Quantum Max Cut on a graph with 10 vertices and 18 edges

On 10 qubits, hᵢⱼ = (1 − SWAPᵢⱼ)/2 projects on a singlet. Bound the top eigenvalue λ of Σ hᵢⱼ over the 18 edges 1–2, 1–4, 1–5, 2–3, 2–4, 3–4, 3–6, 4–5, 4–7, 4–10, 5–6, 6–7, 6–8, 6–9, 6–10, 7–8, 8–9, 9–10.

Bounds are rounded outwards (lower ones down, upper ones up). Percentages come from the printed bounds, and the share of λ that the matching achieves is rounded down.

Any state's score bounds λ from below. A maximum cut, {1,3,5,7,9,10} | {2,4,6,8}, misses 1–5, 2–4, 6–8, 9–10, and scores 14/2 as a product state. Singlets on the matching 1–5, 2–3, 4–10, 6–9, 7–8 leave 1/4 on the other edges, and score 5 + 13/4 = 8.25.

From above, a star of d edges has Σh ≤ (d+1)/2, so the positive parts of 2⟨h⟩ − 1 form a fractional matching. Its dual, yᵢ + yⱼ ≥ 1 with y = 1/2 on every vertex, gives λ ≤ (18 + 5)/2 = 11.5.

Squares of Hermitian operators are nonnegative, and expand by h² = h and {hᵢⱼ, hᵢₖ} = (hᵢⱼ + hᵢₖ − hⱼₖ)/2. Images are under the 8 symmetries generated by (7 10)(8 9), (1 2)(3 5) and (1 9 2 8)(3 7 5 10)(4 6).
  (7 − 4(h₁,₂ + h₁,₅) − 3h₁,₄)² = 49 − 26(h₁,₂ + h₁,₅) − 21h₁,₄ − 6(h₂,₄ + h₄,₅) − 8h₂,₅, weight 2, 4 images
  (5 − (h₃,₄ + h₄,₅) − 3(h₄,₇ + h₄,₁₀))² = 25 − 5.5(h₃,₄ + h₄,₅) − 13.5(h₄,₇ + h₄,₁₀) − 0.5h₃,₅ − 1.5(h₃,₇ + h₃,₁₀ + h₅,₇ + h₅,₁₀) − 4.5h₇,₁₀, weight 8, 2 images
  (3 − 2(h₁,₄ + h₁,₅ + h₄,₅))² = 9 − 6(h₁,₄ + h₁,₅ + h₄,₅), weight 9, 4 images
The weighted sum is ≥ 0, with constant 4×2×49 + 2×8×25 + 4×9×9 = 1116. Dropping non-edges, each coefficient of −h should reach 108:
  1–2, 8–9: 2×2×26 = 104, short by 4 each
  1–4, 2–4, 6–8, 6–9: 2×21 + 2×6 + 9×6 = 108
  1–5, 2–3, 7–8, 9–10: 2×26 + 9×6 = 106, short by 2 each
  3–4, 4–5, 6–7, 6–10: 2×6 + 8×5.5 + 9×6 = 110
  3–6, 4–7, 4–10, 5–6: 8×13.5 = 108
Since h ≤ 1, λ ≤ (1116 + 16)/108 < 10.4815.

Diagonalization certifies 9.27858 ≤ λ ≤ 9.27859. Measured from the lower end, the stars are 24% off and these squares 13%. At level k of a hierarchy, a semidefinite program finds the best sum of squares of degree-k polynomials in Paulis or swaps:
  Pauli level 1 (12 moments): λ ≤ 12.7153, 37% off
  swap level 1 (121 moments): λ ≤ 9.4714, 2.1% off
  Pauli level 2 (121 moments, 0.1 s): λ ≤ 9.3376, 0.64% off
  swap level 1 plus products of two edges (417 moments, 0.7 s): λ ≤ 9.27859, <0.001% off

Uncertified ⟨h⟩ at swap level 1 (in brackets, the top eigenstate), for one edge of each symmetry class: 0.71 (0.93) on 1–2, 0.28 (0.28) on 1–4, 0.64 (0.38) on 1–5, 0.52 (0.61) on 3–4, 0.58 (0.59) on 3–6. The relaxation puts 4.024 on the 10 pairs within {1…5}, where a total spin ≥ 1/2 allows (5 − 1)(5 + 3)/8 = 4. That constraint with its symmetry images gives 9.4701, closing 1% of the gap. Summed before rounding, the relaxation puts 3.147 on 1–2, 1–5, 2–3, 3–6, 5–6, whose top eigenvalue is ≈ 3.118. That constraint with its symmetry images gives 9.4694, closing 1% of the gap.

Total spin 5 scores 0. For each lower total spin S, the top eigenvalue, and its bound from swap level 1 with ⟨hS²⟩ = S(S+1)⟨h⟩ imposed:
  S = 4, irrep [9,1], dimension 10 − 1 = 9: x/2 ≈ 3.896, where x² − 11x + 25 = 0; bound 3.896
  S = 3, irrep [8,2], dimension 45 − 10 = 35: 7.022; bound 7.038
  S = 2, irrep [7,3], dimension 120 − 45 = 75: 8.172; bound 8.357
  S = 1, irrep [6,4], dimension 210 − 120 = 90: 9.279; bound 9.340
  S = 0, irrep [5,5], dimension 252 − 210 = 42: 9.101; bound 9.357
Only S = 0 and 1 have bounds reaching λ.

By the printed squares alone, the matching achieves 8.25/10.4815 ≥ 78.7% of λ.